OHe⁹⁺ at a bond length of 0.8, lowest π state: bounding the electron's mean position along the axis from both sides by a moment bootstrap

An electron moves around two fixed nuclei on the z axis: A, of charge 8, at z = −0.4, and B, of charge 2, at z = 0.4. Its distances are a from A and b from B. E is the lowest level with angular momentum 1 about the z axis. In atomic units, without the constant Coulomb energy between A and B,
  H = −∇²/2 + V, with V = −8/a − 2/b.
Take it as known from a trial state that E ≤ −10.22646. The trial state's other means are not bounds, however. The task is to bound the electron's mean position along the axis in the exact state, without a basis set.

The configurations are |a − b| ≤ 0.8 ≤ a + b. Let c = (a² + b² − 0.64)/(2ab), the cosine of the angle between the directions to A and B. The lowest state is unique and has no nodes beyond those that its symmetry forces, so it is χ times a function of a and b, where χ = x + iy. As ∇²χ = 0, ∇²(χf) = χΔf, where Δf = ∇²f + 2∇χ·∇f/χ. Then
  |∇a|² = 1, |∇b|² = 1, ∇a·∇b = c, Δa = 4/a, Δb = 4/b.
The quantity to bound is the mean of O = 5a²/8 − 5b²/8. In the trial state, which comes from a large variational calculation, this mean is about −0.341 (computed).

Let ψ be the lowest state, ⟨X⟩ the mean of X with weight |ψ|², and g = ∇ ln(ψ/χ). For any function f, ⟨f(H − E)⟩ = 0, which after integrating by parts reads
  ⟨f|g|²/2 + f(V − E) − Δf/4⟩ = 0.
For any vector field Y, integrating by parts gives
  ⟨Y·g + div Y/2⟩ = 0,
where div includes the weight |χ|², so that div(h∇v) = ∇h·∇v + hΔv. Here Y and ∇f must stay bounded near the charges, have no jumps, and grow at most like a power, so that no boundary term is left. The bootstrap keeps a few of these identities, forgets that they come from a wave function, and allows any probability distribution of the configuration and of g that satisfies them. The bound is the most extreme mean of any allowed distribution. An identity that this distribution already satisfies can't improve it alone. One that it violates may not either, if other distributions tie with it. To prove a bound, add the identities with multipliers, so that f and Y become sums. Completing the square in g gives
  ⟨f(V − E) − Δf/4 + div Y/2 − |Y|²/(2f)⟩ ≤ 0, provided that f ≥ 0.
As f ≥ 0, this stays true with E raised to −10.22646. Call the function in these brackets U. Then if O + U ≥ C everywhere, ⟨O⟩ ≥ C, and if O − U ≤ C everywhere, ⟨O⟩ ≤ C. “Proved” means that this was verified rigorously for all configurations by Bernstein subdivision. Proved bounds are rounded outwards. Limits are for ε → 0⁺, and a vanishing probability can still add to a mean that is large there. The distributions are rounded, so they meet even the kept identities only to within about 3% of their terms.

Each round scans a list of 26 simple identities (28 for the upper bound) for single additions, taking each f with its matching Y. It also looks for groups, by adding all the identities up to some degree and, if they gain, dropping the least useful in turn. It sets aside additions that gain too little, are numerically doubtful, or would bring more than 6 new identities or 14 in all. Of the rest it keeps the one with the largest estimate of ln(old gap/new gap)/(n + 1), even if another has a better bound. Here n is the number of identities added, and the gap is to the trial state's mean of O. Any other additions shown are picked afterwards, and only if their bounds are worse and don't nearly tie. The tests on the distributions also come afterwards, and play no part in the choice.

First the lower bound. Start with (1), (2) and (3):
  (1) f = 1: ⟨|g|²⟩/2 − 8⟨1/a⟩ − 2⟨1/b⟩ − E = 0.
  (2) Y = ∇a: ⟨∇a·g⟩ + 2⟨1/a⟩ = 0.
  (3) Y = ∇b: ⟨∇b·g⟩ + 2⟨1/b⟩ = 0.
No bound is found with these alone, so the search first adds (4) and (5):
  (4) f = b: ⟨b|g|²⟩/2 − ⟨1/b⟩ − 2 − 8⟨b/a⟩ − E⟨b⟩ = 0.
  (5) Y = b∇a: ⟨b∇a·g⟩ + 2⟨b/a⟩ + ⟨c⟩/2 = 0.
With f = 0.005 + 0.95b and Y = (4b − 0.12)∇a + 0.63∇b, ⟨O⟩ ≥ −0.56 is proved.
The allowed distribution with the smallest ⟨O⟩ is about this one (computed), which no wave function has:
  probability 0.707 at a = 0.47, b = 1.27 (on the axis, on the side of A), with g = −4.09∇a − 0.52∇b
  probability 0.2 at a = 0.67, b = 0.29 (on the side of B), with g = −3.71∇a − 2.25∇b
  probability 0.093 at a = 0.6, b = 0.2 (between A and B, on the side of B), with g = −3.49∇a − 3.23∇b

Round 1. Some of the candidate identities, tested on this distribution with E = −10.22646:
  (6) f = ab²: ⟨ab²|g|²⟩/2 − 5⟨a⟩/2 − ⟨b²/a⟩ − 2⟨ab⟩ − 8⟨b²⟩ − ⟨bc⟩ − E⟨ab²⟩ = 0.
    Here the left side is 5.78 − 1.31 − 2.46 − 0.94 − 9.29 − 0.86 + 5.62 ≈ −3.46.
  (7) Y = ab²∇b: ⟨ab²∇b·g⟩ + 3⟨ab⟩ + ⟨b²c⟩/2 = 0.
    Here the left side is −2.48 + 1.42 + 0.57 ≈ −0.49.
  (8) Y = ab²∇a: ⟨ab²∇a·g⟩ + 5⟨b²⟩/2 + ⟨abc⟩ = 0.
    Here the left side is −2.51 + 2.90 + 0.40 ≈ 0.79.
  (9) Y = a∇a: ⟨a∇a·g⟩ + 5/2 = 0.
    Here the left side is −1.96 + 2.50 ≈ 0.54.
  (10) f = a: ⟨a|g|²⟩/2 − ⟨1/a⟩ − 8 − 2⟨a/b⟩ − E⟨a⟩ = 0.
    Here the left side is 4.49 − 1.96 − 8.00 − 2.01 + 5.34 ≈ −2.14.
  (11) Y = a∇b: ⟨a∇b·g⟩ + 2⟨a/b⟩ + ⟨c⟩/2 = 0.
    Here the left side is −1.68 + 2.01 + 0.28 ≈ 0.61.
Adding identities to those kept so far would give (computed):
  (6), (7) and (8): ⟨O⟩ ≥ −0.409
  (9): ⟨O⟩ ≥ −0.536
  (9), (10) and (11): ⟨O⟩ ≥ −0.500
Keep (6), (7) and (8). Leaving one of them out would give, for example (computed):
  (6) and (7) alone: no gain (meaning under about 1% of what is left to gain)
  (6) and (8) alone: ⟨O⟩ ≥ −0.541
With f = 0.023 + 0.32b + 0.009ab² and Y = (0.08 + 1.3b + 0.2ab²)∇a + (0.19 − 0.16ab²)∇b, ⟨O⟩ ≥ −0.414 is proved.
The allowed distribution with the smallest ⟨O⟩ is about this one (computed), which no wave function has:
  probability 0.89594 at a = 0.508, b = 0.931 (on the side of A), with g = −4.24∇a − 0.37∇b
  probability 0.076 at a = 0.96, b = 1.58 (on the side of A), with g = −4.75∇a + 0.35∇b
  probability 0.028 at a = 0.7, b = 0.1 (between A and B, on the side of B), with g = −3.84∇a − 3.43∇b
  probability 0.00006 at a = 10, b = 10 (in the midplane), with g = −17.4∇a + 13.1∇b
  probability 0.26ε at a = ε, b = 0.8 + ε (at A), with g = −4.01∇a − 0.68∇b

Round 2. Some of the candidate identities, tested on this distribution with E = −10.22646:
  (12) Y = a²∇a: ⟨a²∇a·g⟩ + 3⟨a⟩ = 0.
    Here the left side is −1.37 + 1.64 ≈ 0.27.
  (13) Y = b∇b: ⟨b∇b·g⟩ + 5/2 = 0.
    Here the left side is −2.60 + 2.50 ≈ −0.10.
  (10) as above.
    Here the left side is 5.21 − 2.14 − 8.00 − 1.46 + 5.61 ≈ −0.78.
  (11) as above.
    Here the left side is −1.44 + 1.46 + 0.25 ≈ 0.27.
  (9) as above.
    Here the left side is −2.35 + 2.50 ≈ 0.15.
Adding identities to those kept so far would give (computed):
  (12): ⟨O⟩ ≥ −0.399
  (13): no gain
  (9), (10), (11) and (13): ⟨O⟩ ≥ −0.362
Keep (9), (10), (11) and (13). Leaving one of them out would give, for example (computed):
  (10), (11) and (13) alone: ⟨O⟩ ≥ −0.388
  (9), (10) and (13) alone: ⟨O⟩ ≥ −0.385
  (9), (10) and (11) alone: ⟨O⟩ ≥ −0.376
With f = 0.67045 − 0.368a + 0.2857b + 0.122ab² and Y = (2.47 − 1.4a + 1.23b + 0.54ab²)∇a + (0.323 + 0.25a − 0.15b + 0.008ab²)∇b, ⟨O⟩ ≥ −0.363 is proved.
The allowed distribution with the smallest ⟨O⟩ is about this one (computed), which no wave function has:
  probability 0.609 at a = 0.465, b = 0.802 (on the side of A), with g = −3.88∇a − 0.42∇b
  probability 0.31 at a = 0.825, b = 1.332 (on the side of A), with g = −4.04∇a − 0.37∇b
  probability 0.033 at a = 0.1, b = 0.9 (on the axis, on the side of A), with g = −3.86∇a − 0.24∇b
  probability 0.029 at a = 1.34, b = 0.54 (on the axis, on the side of B), with g = −3.87∇a − 1.53∇b
  probability 0.019 at a = 0.6, b = 0.2 (between A and B, on the side of B), with g = −3.71∇a − 0.87∇b
  probability 0.0092ε³ at a = 1/ε + 0.8, b = 1/ε (far away, on the axis, on the side of B), with g = −4.43∇a − 0.066∇b

Round 3. Some of the candidate identities, tested on this distribution with E = −10.22646:
  (14) Y = b³∇a: ⟨b³∇a·g⟩ + 2⟨b³/a⟩ + 3⟨b²c⟩/2 = 0.
    Here the left side is −4.61 + 3.62 + 0.91 ≈ −0.08.
  (12) as above.
    Here the left side is −1.75 + 1.78 ≈ 0.03.
  (15) Y = b²∇b: ⟨b²∇b·g⟩ + 3⟨b⟩ = 0.
    Here the left side is −2.80 + 2.85 ≈ 0.05.
Adding identities to those kept so far would give (computed):
  (14): ⟨O⟩ ≥ −0.3578
  (12): ⟨O⟩ ≥ −0.3614
  (15): ⟨O⟩ ≥ −0.3617
Keep (14). With f = 0.7165 − 0.372a + 0.316b + 0.093ab² and Y = (2.565 − 1.4a + 1.5b + 0.43ab² − 0.08b³)∇a + (0.421 + 0.2a − 0.24b + 0.07ab²)∇b, ⟨O⟩ ≥ −0.3584 is proved.
One more round was tried, but did not end in a better proved bound.

Now the upper bound. Start with (1), (2) and (3).
No bound is found with these alone, so the search first adds (12), (16) and (17):
  (16) f = a²: ⟨a²|g|²⟩/2 − 5/2 − 2⟨a²/b⟩ − 8⟨a⟩ − E⟨a²⟩ = 0.
  (17) Y = a²∇b: ⟨a²∇b·g⟩ + 2⟨a²/b⟩ + ⟨ac⟩ = 0.
With f = 0.54 + 0.054a² and Y = (2.2 − 0.4a²)∇a + (0.2 + 0.6a²)∇b, ⟨O⟩ ≤ −0.181 is proved.
The allowed distribution with the largest ⟨O⟩ is about this one (computed), which no wave function has:
  probability 0.801 at a = 0.594, b = 0.768 (on the side of A), with g = −3.68∇a − 0.74∇b
  probability 0.17 at a = 0.26, b = 1.06 (on the axis, on the side of A), with g = −4∇a − 0.44∇b
  probability 0.029 at a = 2.24, b = 1.57 (on the side of B), with g = −0.24∇a − 3.96∇b
  probability 0.0025ε at a = 0.8 + ε, b = ε (at B), with g = −3.38∇a − 1.02∇b

Round 1. Some of the candidate identities, tested on this distribution with E = −10.22646:
  (18) f = ab: ⟨ab|g|²⟩/2 − ⟨a/b⟩ − ⟨b/a⟩ − 2⟨a⟩ − 8⟨b⟩ − ⟨c⟩/2 − E⟨ab⟩ = 0.
    Here the left side is 4.26 − 0.70 − 1.75 − 1.17 − 6.73 − 0.23 + 5.26 ≈ −1.06.
  (19) Y = ab∇a: ⟨ab∇a·g⟩ + 5⟨b⟩/2 + ⟨ac⟩/2 = 0.
    Here the left side is −2.06 + 2.10 + 0.13 ≈ 0.17.
  (20) Y = ab∇b: ⟨ab∇b·g⟩ + 5⟨a⟩/2 + ⟨bc⟩/2 = 0.
    Here the left side is −1.35 + 1.46 + 0.21 ≈ 0.32.
  (10) as above.
    Here the left side is 4.79 − 2.02 − 8.00 − 1.41 + 5.98 ≈ −0.66.
  (9) as above.
    Here the left side is −2.33 + 2.50 ≈ 0.17.
  (11) as above.
    Here the left side is −1.40 + 1.41 + 0.23 ≈ 0.24.
  (5) as above.
    Here the left side is −3.40 + 3.50 + 0.23 ≈ 0.33.
Adding identities to those kept so far would give (computed):
  (18), (19) and (20): ⟨O⟩ ≤ −0.246
  (9), (10) and (11): ⟨O⟩ ≤ −0.260
  (5): ⟨O⟩ ≤ −0.265
Keep (5). With f = 0.374 + 0.102a² and Y = (1.2 + 0.37b − 0.01a²)∇a + (0.224 + 0.34a²)∇b, ⟨O⟩ ≤ −0.262 is proved.
One more round was tried, but did not end in a better proved bound.

Together, −0.3584 ≤ ⟨O⟩ ≤ −0.262.